Ising model on the fcc lattice, with J₁, J₂, J₄, J₅ and J₆

The infinite fcc lattice consists of the integer points (x, y, z) with x + y + z even, with metric R² = x² + y² + z². Each site has a spin σ = ±1, and H = Σ J σᵢσⱼ, counting each pair once, with couplings labelled by symmetry class.

class | R² | example | pairs per site
1 | 2 | (0,0,0) to (1,1,0) | 6
2 | 4 | (0,0,0) to (2,0,0) | 3
4 | 8 | (0,0,0) to (2,2,0) | 6
5 | 10 | (0,0,0) to (3,1,0) | 12
6 | 12 | (0,0,0) to (2,2,2) | 4

Bound the ground-state energy per site, E₀, for (J₁, J₂, J₄, J₅, J₆) = (3, −1, 2, 1, 1), (−6, 5, 3, −3, 3), (3, 1, −1, 1, −1), (−3, 2, 1, 1, 1) and (5, 3, −2, −2, −1).

With spatial averages C = ⟨σᵢσⱼ⟩, the energy per site is E = 6J₁C₁ + 3J₂C₂ + 6J₄C₄ + 12J₅C₅ + 4J₆C₆. An inequality that holds in every state of a small cluster can be averaged over all the cluster's symmetry images. That makes it a linear constraint on these moments in any configuration, periodic or not. Below, a, b, c, … are the values on a cluster's sites, in order, and brackets give the classes of their pairs. Each step adds a constraint that the last optimum violates, and minimizes E again. The steps were picked from a wider search, with the final certificate known.

For (3, −1, 2, 1, 1), E = 18C₁ − 3C₂ + 12C₄ + 12C₅ + 4C₆. Term by term, E ≥ −49 at the moments (C₁, C₂, C₄, C₅, C₆) = (−1, 1, −1, −1, −1).
On the triangle a (0,0,0), b (3,1,0), c (1,3,0) [bc in class 4; ab, ac in 5], ⟨(a+b+c)²⟩ = 3 + 2C₄ + 4C₅ ≥ 1, as the sum is odd, so L₁ = 1 + C₄ + 2C₅ ≥ 0. It was −2 at the last optimum; now linear programming gives E ≥ −37 at (−1, 1, −1, 0, −1).
On the equilateral triangle a (0,0,0), b (1,1,0), c (1,0,1) [all pairs in class 1], (a+b+c)² ≥ 1 gives L₂ = 1 + 3C₁ ≥ 0. It was −2; now E ≥ −25 at (−1/3, 1, −1, 0, −1).
On (2,0,0), (0,2,0), (0,0,2) [all pairs in class 4], (a+b+c)² ≥ 1 gives L₃ = 1 + 3C₄ ≥ 0. It was −2; now E ≥ −21 at (−1/3, 1, −1/3, −1/3, −1).
On (0,0,0), (2,2,0), (0,0,2) [ac in 2; ab in 4; bc in 6], (b+c−a)² ≥ 1 gives L₄ = 1 − C₂ − C₄ + C₆ ≥ 0. It was −2/3; now E ≥ −19 at (−1/3, 1/3, −1/3, −1/3, −1).
The certificate is E + 19 = 6L₁ + 6L₂ + 3L₃ + 3L₄ + (1 + C₆), in which no term is negative. From above, a search of periodic cells suggests σ = −1 only where 2x + z ≡ 0, 1 mod 4 (4-site cell, chalcopyrite-like order). Per cell 16 of 24, 4 of 12, 16 of 24, 32 of 48 and 16 of 16 pairs are antiparallel, which matches the optimum, so E₀ = −19.
Relative to the ordering energy (a uniformly random configuration’s energy minus this one’s), 19, the gap went 158%, 95%, 32%, 11%, 0, and dropping one constraint reopens it to 42% (L₁), 63% (L₂), 32% (L₃) or 11% (L₄). For general couplings the multipliers are 6J₅ on L₁, 2J₁ on L₂, 2J₄ − J₂ − 2J₅ on L₃, −3J₂ on L₄ and 3J₂ + 4J₆ on (1 + C₆). Varying J₆ alone, the proof holds for J₆ ≥ 3/4.

For (−6, 5, 3, −3, 3), E = −36C₁ + 15C₂ + 18C₄ − 36C₅ + 12C₆. With L₁ to L₄, E ≥ −105 at (1, −1, −1/3, 1, −1).
On the sites of L₁, (b+c−a)² ≥ 1 gives L₅ = 1 + C₄ − 2C₅ ≥ 0. It was −4/3; now E ≥ −81 at (1, −1, −1/3, 1/3, −1).
On (0,0,0), (1,1,0), (2,2,0) [ab, bc in 1; ac in 4], (a−b+c)² ≥ 1 gives L₆ = 1 − 2C₁ + C₄ ≥ 0. It was −4/3, but (1, −1, 1, 1, −1) still reaches −81.
On (0,0,0), (3,1,0), (0,2,0) [ac in 2; ab, bc in 5], (a−b+c)² ≥ 1 gives L₇ = 1 + C₂ − 2C₅ ≥ 0. It was −2; now E ≥ −48 at (1/2, 0, 0, 1/2, −1).
On the tetrahedron a (0,3,1), b (0,0,0), c (3,1,0), d (2,1,3) [ab, bc, cd in 5; da in 6], one of a = b, b = c, c = d, d ≠ a must fail. Their failure rates obey 3(1 − C₅)/2 + (1 + C₆)/2 ≥ 1, or L₈ = 2 − 3C₅ + C₆ ≥ 0. It was −1/2; now E ≥ −47 at (2/3, −1/3, 1/3, 1/3, −1).
On the tetrahedron a (2,2,0), b (1,1,0), c (1,0,1), d (0,0,2) [ab, bc, cd in 1; da in 6], one of a = b, b = c, c = d, d ≠ a must fail. Their failure rates obey 3(1 − C₁)/2 + (1 + C₆)/2 ≥ 1, or L₉ = 2 − 3C₁ + C₆ ≥ 0. It was −1, but (1/3, −1/3, −1/3, 1/3, −1) still reaches −47.
On the sites of L₄, (a+b+c)² ≥ 1 gives L₁₀ = 1 + C₂ + C₄ + C₆ ≥ 0. It was −2/3; now E ≥ −309/7 at (3/7, −1/7, −1/7, 3/7, −5/7).
On a (−1,−1,0), b (0,0,0), c (2,0,0), d (1,1,0), e (0,2,0) [ab, bd, cd, de in 1; bc, be in 2; ad, ce in 4; ac, ae in 5], ⟨(b+c+e−a−d)²⟩ = 5 − 8C₁ + 4C₂ + 4C₄ − 4C₅ ≥ 1, so L₁₁ = 1 − 2C₁ + C₂ + C₄ − C₅ ≥ 0. It was −4/7; now E ≥ −37 at (1/3, 1/3, −1/3, 1/3, −1).
The certificate is E + 37 = L₃ + 3L₄ + 6L₈ + 18L₁₁ + 3(1 + C₆). Take σ = −1 only where z ≡ 0, 1 mod 4 (4-site cell). Per cell 8 of 24, 4 of 12, 16 of 24, 16 of 48 and 16 of 16 pairs are antiparallel, which matches the optimum, so E₀ = −37.
Relative to the ordering energy, 37, the gap went 184%, 119%, 119%, 30%, 27%, 27%, 19%, 0, and dropping one constraint reopens it to 5.4% (L₈) or 19% (L₁₁). Dropping just L₃ or L₄ costs nothing. For general couplings the multipliers are 2J₄ − J₂ on L₃, −3J₁ − 3J₂ on L₄, J₁ − 4J₅ on L₈, −3J₁ on L₁₁ and 2J₁ + 3J₂ + 4J₅ + 4J₆ on (1 + C₆). Varying J₅ alone, the proof holds for −15/4 ≤ J₅ ≤ −3/2.

For (3, 1, −1, 1, −1), E = 18C₁ + 3C₂ − 6C₄ + 12C₅ − 4C₆. With L₁ to L₁₁, E ≥ −31 at (−1/3, −1, 1, −1, 1).
On (0,0,0), (3,1,0), (0,1,1) [ac in 1; ab, bc in 5], (a+b+c)² ≥ 1 gives L₁₂ = 1 + C₁ + 2C₅ ≥ 0. It was −4/3; now E ≥ −23 at (−1/3, −1, 1, −1/3, 1).
On the sites of L₄, (a−b+c)² ≥ 1 gives L₁₃ = 1 + C₂ − C₄ − C₆ ≥ 0. It was −2; now E ≥ −17 at (−1/3, 1, 1, −1/3, 1).
The certificate is E + 17 = 4L₂ + 6L₁₂ + 3L₁₃ + 3(1 − C₄) + (1 − C₆). Take σ = −1 only where y ≡ 0 mod 2 (2-site cell, L1₀ order). Per cell 8 of 12, 0 of 6, 0 of 12, 16 of 24 and 0 of 8 pairs are antiparallel, which matches the optimum, so E₀ = −17.
Relative to the ordering energy, 17, the gap went 82%, 35%, 0, and dropping one constraint reopens it to 47% (L₂), 47% (L₁₂) or 35% (L₁₃). The simpler choice of σ = +1 everywhere has moments (1, 1, 1, 1, 1), so the certificate's nonzero terms are L₂ = 4 and L₁₂ = 4, and it lies 4·4 + 6·4 = 40 above the lower bound.

For (−3, 2, 1, 1, 1), E = −18C₁ + 6C₂ + 6C₄ + 12C₅ + 4C₆. With L₁ to L₁₃, E ≥ −302/13 at (7/13, −1, 5/13, −9/13, −5/13).
On the sites of L₇, (a+b+c)² ≥ 1 gives L₁₄ = 1 + C₂ + 2C₅ ≥ 0. It was −18/13; now E ≥ −122/7 at (3/7, −1/7, −1/7, −3/7, −5/7).
On the tetrahedron a (1,1,0), b (2,0,0), c (0,2,2), d (−2,0,0) [ab in 1; da in 5; bc, cd in 6], one of a = b, b ≠ c, c ≠ d, d ≠ a must fail. Their failure rates obey (1 − C₁)/2 + 2(1 + C₆)/2 + (1 + C₅)/2 ≥ 1, or L₁₅ = 2 − C₁ + C₅ + 2C₆ ≥ 0. It was −2/7; now E ≥ −86/5 at (7/15, −1/3, −1/15, −1/3, −3/5).
On (0,0,0), (2,0,0), (1,1,0) [ac, bc in 1; ab in 2], (a+b−c)² ≥ 1 gives L₁₆ = 1 − 2C₁ + C₂ ≥ 0. It was −4/15; now E ≥ −17 at (1/2, 0, 0, −1/2, −1/2).
On a (1,0,−1), b (1,−1,0), c (1,1,0), d (0,2,0), e (2,2,0), f (1,0,1), g (0,0,2), k (2,0,2) [ab, ac, bf, cd, ce, cf, fg, fk in 1; af, bc, de, gk in 2; ad, ae, bg, bk, cg, ck, df, ef in a further class 3, with R² = 6; dg, ek in 4; ag, ak, bd, be in 5; dk, eg in 6], ⟨(a+b−c+d+e−f+g+k)²⟩ = 8 − 8C₁ + 4C₄ + 8C₅ + 4C₆, so L₁₇ = 2 − 2C₁ + C₄ + 2C₅ + C₆ ≥ 0. It was −1/2; now E ≥ −46/3 at (1/3, −1/3, −1/3, −1/3, −1/3).
On the centred square a (0,0,0), b (2,0,0), c (1,1,0), d (0,2,0), e (2,2,0) [ac, bc, cd, ce in 1; ab, ad, be, de in 2; ae, bd in 4], ⟨(a+b−c+d+e)²⟩ = 5 − 8C₁ + 8C₂ + 4C₄ ≥ 1, so L₁₈ = 1 − 2C₁ + 2C₂ + C₄ ≥ 0. It was −2/3; now E ≥ −15 at (1/2, 0, 0, −1/2, 0).
The certificate is E + 15 = (3/2)L₆ + 2L₁₄ + 3L₁₆ + 4L₁₇ + (1/2)L₁₈. Take σ = −1 only where x + y − z ≡ 0, 2 mod 8 (4-site cell). Per cell 6 of 24, 6 of 12, 12 of 24, 36 of 48 and 8 of 16 pairs are antiparallel, which matches the optimum, so E₀ = −15.
Relative to the ordering energy, 15, the gap went 55%, 16%, 15%, 13%, 2.2%, 0, and dropping one constraint reopens it to 2.2% (L₁₄), 6.7% (L₁₆), 13% (L₁₇) or 2.2% (L₁₈). Dropping just L₆ costs nothing. As C₆ = −(3/2)L₆ − L₁₄ + L₁₇ + (1/2)L₁₈, any configuration within ε of E₀ has −ε ≤ C₆ ≤ ε.

For (5, 3, −2, −2, −1), E = 30C₁ + 9C₂ − 12C₄ − 24C₅ − 4C₆. With L₁ to L₁₈, E ≥ −41 at (−1/3, 1, 1, 1, 1).
On a (1,0,−1), b (0,0,0), c (2,0,0), d (1,3,0), e (1,0,1) [ab, ac, be, ce in 1; ae, bc in 2; ad, bd, cd, de in 5], ⟨(a+b+c−d+e)²⟩ = 5 + 8C₁ + 4C₂ − 8C₅ ≥ 1, so L₁₉ = 1 + 2C₁ + C₂ − 2C₅ ≥ 0. It was −2/3; now E ≥ −33 at (−1/3, 1, 1, 2/3, 1).
On a (0,0,−2), b (2,0,−2), c (0,2,−2), d (2,2,−2), e (0,0,0), f (2,0,0), g (1,1,0), k (0,2,0), l (2,2,0), m (1,0,1), o (0,1,1), p (2,1,1), r (1,2,1), add these lines, whose means follow the arrows:
  2(eg + fg + gk + gl) → 8C₁
  2(ab + ac + bd + cd + ef + ek + fl + kl) → 16C₂
  −2(af + ak + be + bl + ce + cl + df + dk) → −16C₄
  −(am + ao + bm + bp + co + cr + dp + dr) → −8C₅
  −4(al + bk + cf + de) → −16C₆
  ep + er + fo + fr + km + kp + lm + lo − 2(ag + bg + cg + dg) → 0, in class 3
Over 2¹³ states the least sum is −16, so L₂₀ = 2 + C₁ + 2C₂ − 2C₄ − C₅ − 2C₆ ≥ 0. It was −1; now E ≥ −29 at (−1/3, 1, 3/4, 2/3, 3/4).
On a (1,0,−1), b (0,1,−1), c (2,1,−1), d (1,2,−1), e (0,0,0), f (2,0,0), g (−1,1,0), k (1,1,0), l (3,1,0), m (0,2,0), o (2,2,0), p (1,0,1), r (0,1,1), s (2,1,1), t (1,2,1), add:
  8(be + bm + cf + co + er + fs + mr + os) + 3(bg + cl + eg + fl + gm + gr + lo + ls) + 2(ab + ac + ae + af + ak + bd + bk + cd + ck + dk + dm + do + ek + ep + fk + fp + km + ko + kp + kr + ks + kt + mt + ot + pr + ps + rt + st) → 144C₁
  8(br + cs + em + fo) + 2(ad + ap + dt + pt) − 4(bc + ef + mo + rs) → 24C₂
  2(at + dp) − 4(bs + cr + eo + fm) → −12C₄
  −3(bl + cg + el + fg + go + gs + lm + lr) → −24C₅
  2(am + ao + ar + as + bp + bt + cp + ct + de + df + dr + ds + et + ft + mp + op) − 4(bf + bo + ce + cm + es + fr + ms + or) → 0, in class 3
Over 2¹⁵ states the least sum is −36, so L₂₁ = 3 + 12C₁ + 2C₂ − C₄ − 2C₅ ≥ 0. It was −13/12; now E ≥ −567/20 at (−9/40, 1, 3/4, 31/40, 3/4).
On a (0,0,0), b (2,0,0), c (1,1,0), d (3,1,0), e (0,2,0), f (2,2,0), g (1,0,1), k (3,0,1), l (0,1,1), m (1,2,1), o (3,2,1), p (0,0,2), r (2,0,2), s (1,1,2), t (3,1,2), u (0,2,2), v (2,2,2), add:
  2(al + bd + bk + cg + cl + cm + df + dk + do + el + fo + gl + gs + kr + kt + lm + lp + ls + lu + ms + ot + ov + rt + tv) + ac + ag + ce + em + gp + mu + ps + su − 2(bc + bg + cf + fm + gr + mv + rs + sv) → 40C₁
  2(ae + ap + bf + br + cs + eu + fv + gm + pu + rv) − (cd + gk + mo + st) − 2(ab + ef + pr + uv) → 8C₂
  2(bv + fr) − 2(af + ar + au + be + bp + ep + ev + fu + pv + ru) − 3(ct + ds + go + km) → −28C₄
  −2(dl + kl + lo + lt) − 4(ad + ak + de + eo + kp + ou + pt + tu) → −40C₅
  −2(av + bu + er + fp) → −8C₆
  3(am + as + cp + cu + eg + es + gu + mp) + 2(bo + bt + dr + dv + fk + ft + kv + or) − 2(bl + bm + bs + ck + co + cr + cv + dg + dm + fg + fl + fs + gt + gv + ks + lr + lv + mr + mt + os) → 0, in class 3
Over 2¹⁷ states the least sum is −28, so L₂₂ = 7 + 10C₁ + 2C₂ − 7C₄ − 10C₅ − 2C₆ ≥ 0. It was −31/4; now E ≥ −17 at (0, −1, 1, 0, −1).
The certificate is E + 17 = (3/19)L₇ + (68/19)L₁₉ + (10/19)L₂₀ + (12/19)L₂₁ + (28/19)L₂₂. Take σ = −1 only where x + y − z ≡ 0 mod 4 (2-site cell, L1₁ order). Per cell 6 of 12, 6 of 6, 0 of 12, 12 of 24 and 8 of 8 pairs are antiparallel, which matches the optimum, so E₀ = −17.
Relative to the ordering energy, 17, the gap went 141%, 94%, 71%, 67%, 0, and dropping one constraint reopens it to 7.0% (L₁₉), 1.2% (L₂₀), 9.4% (L₂₁) or 67% (L₂₂). Dropping just L₇ costs nothing. The simpler choice of σ = +1 everywhere has moments (1, 1, 1, 1, 1), so the certificate's nonzero terms are L₁₉ = 2 and L₂₁ = 14, and it lies (68/19)·2 + (12/19)·14 = 16 above the lower bound.

The searches whose results were kept took 3 s.